Bounds on the pair-binding energy of a nine-site piece of the triangular lattice in the attractive Hubbard model

The sites, with one orbital each, lie on a triangular grid:

   1   2       3
 4   5   6   7   8
       9

The 13 nearest-neighbour bonds are 1–2, 4–5–6–7–8, 1–4, 1–5, 2–5, 2–6, 3–7, 3–8, 5–9 and 6–9. The Hamiltonian is H = −t Σ hᵢⱼ + U Σ nᵢ↑nᵢ↓, where hᵢⱼ = Σσ (c†ᵢσ cⱼσ + h.c.) hops along a bond. Here t = 1 and U = −8, so energies are in units of t.

E(N) is the lowest energy of this finite lattice model with N electrons and any spin. We bound Δ = E(10) + E(8) − 2E(9).

Bounds are rounded outwards (lower ones down, upper ones up). Differences and percentages come from the printed numbers.

The one-electron levels are −3.296, −2.093, −1, −0.120, 0.579, 1, 1.227, 1.703 and 2, so nine free electrons leave an open shell, with one in the orbital at 0.579. Site by site, the frontier orbital is (0.10, 0.21, 0.33, −0.41, 0.14, −0.36, −0.52, 0.33, 0.38) at 0.579.

energy | N = 8 | N = 9 | N = 10 | second difference
free electrons | −13.018 | −12.439 | −11.860 | 0.000
least interaction energy | −32 | −32 | −40 | −8
best determinant found (upper bounds) | −34.749 | −36.308 | −42.633 | −4.766
Lanczos vector (upper bounds) | −35.949 | −37.585 | −43.654 | −4.433

The Lanczos vectors have spins 0, 1/2 and 0. To prove Δ < 0, a lower bound on E(9) must exceed the mean of its neighbours' upper bounds, −39.8015. For each N we minimize ⟨H⟩ over moments for which ⟨A†B⟩ is a positive semidefinite matrix and ⟨A†(Σnᵢ − N)⟩ = 0, averaging over the symmetry (3↔8), and verify the dual solution in interval arithmetic. For N = 9 every multiplet has a member with total Sᶻ = ½, so that is fixed too. Rung 0 draws A and B from 1, cᵢσ, nᵢ, nᵢ↑nᵢ↓, cᵢ↑cᵢ↓ and the spins Sᵢ, and each later rung adds a family, all together with adjoints, spin-rotated images and i ↔ j.

rung | added | most moments | seconds | E(8) ≥ | E(9) ≥ | E(10) ≥ | Δ ≥ | Δ ≤
0 | – | 398 | 0.2 | −45.018 | −44.439 | −51.860 | −21.708 | 9.275
1 | nᵢ↓cᵢ↑ on the 9 sites | 570 | 0.3 | −37.032 | −39.246 | −44.819 | −6.681 | −1.111
2 | c†ⱼ↓cᵢ↑cᵢ↓ on the 13 bonds | 1523 | 2.1 | −36.816 | −38.778 | −44.445 | −6.091 | −2.047
3 | nᵢcⱼ↑ on the 13 bonds | 2960 | 11 | −36.166 | −38.234 | −43.866 | −4.862 | −3.135

Rung 1 is the first to prove Δ < 0, so no chemical potential makes N = 9 the ground state. Moving one electron between two separate copies that hold 9 each lowers their total energy by 3.135 to 4.862. The last brackets on the three energies are 0.217, 0.649 and 0.212 wide, which makes that on Δ 1.727 wide, or 39% of the trial states' |Δ|.

Rung 3 gives these bounds when it is told less about the sector. With only the mean number fixed, it admits an equal mixture of 8 and 10 electrons, so no list of operators could prove Δ < 0.

rung 3 with | E(8) ≥ | E(9) ≥ | E(10) ≥ | Δ ≥ | Δ ≤
no condition on Sᶻ | −36.166 | −40.058 | −43.866 | −4.862 | 0.513
only ⟨Σnᵢ⟩ = N | −36.168 | −40.062 | −43.872 | −4.870 | 0.521

These are some of the last rung's uncertified moments, with the symmetry-averaged trial states' in brackets.

moment | N = 8 | N = 9 | N = 10
⟨n₁⟩ | 0.802 (0.711) | 0.839 (0.685) | 0.869 (0.702)
⟨n₂⟩ | 1.050 (1.255) | 1.116 (1.212) | 1.262 (1.375)
⟨n₃⟩ | 0.766 (0.656) | 0.873 (0.794) | 1.107 (1.121)
⟨n₄⟩ | 1.143 (1.319) | 1.264 (1.460) | 1.440 (1.467)
⟨n₅⟩ | 0.605 (0.554) | 0.669 (0.489) | 0.607 (0.544)
⟨n₆⟩ | 0.886 (0.799) | 0.985 (1.030) | 0.926 (0.793)
⟨n₇⟩ | 0.803 (0.757) | 1.008 (0.893) | 1.178 (1.317)
Σ⟨nᵢ↑nᵢ↓⟩ | 3.548 (3.559) | 3.719 (3.671) | 4.601 (4.614)

Around other electron numbers, rung 2 gives:

N | E(N) ≥ | E(N) ≤ | Δ ≥ | trial Δ | Δ ≤
5 | −22.514 | −21.700 | – | – | –
6 | −28.528 | −27.949 | 2.507 | 4.468 | 5.626
7 | −30.877 | −29.730 | −5.884 | −4.438 | −2.144
8 | −36.816 | −35.949 | 2.243 | 4.583 | 6.317
9 | −38.778 | −37.585 | −6.091 | −4.433 | −2.047
10 | −44.445 | −43.654 | 2.242 | 4.642 | 6.224
11 | −46.288 | −45.081 | −6.021 | −4.573 | −2.159
12 | −51.738 | −51.081 | 2.443 | 4.715 | 6.029
13 | −53.431 | −52.366 | – | – | –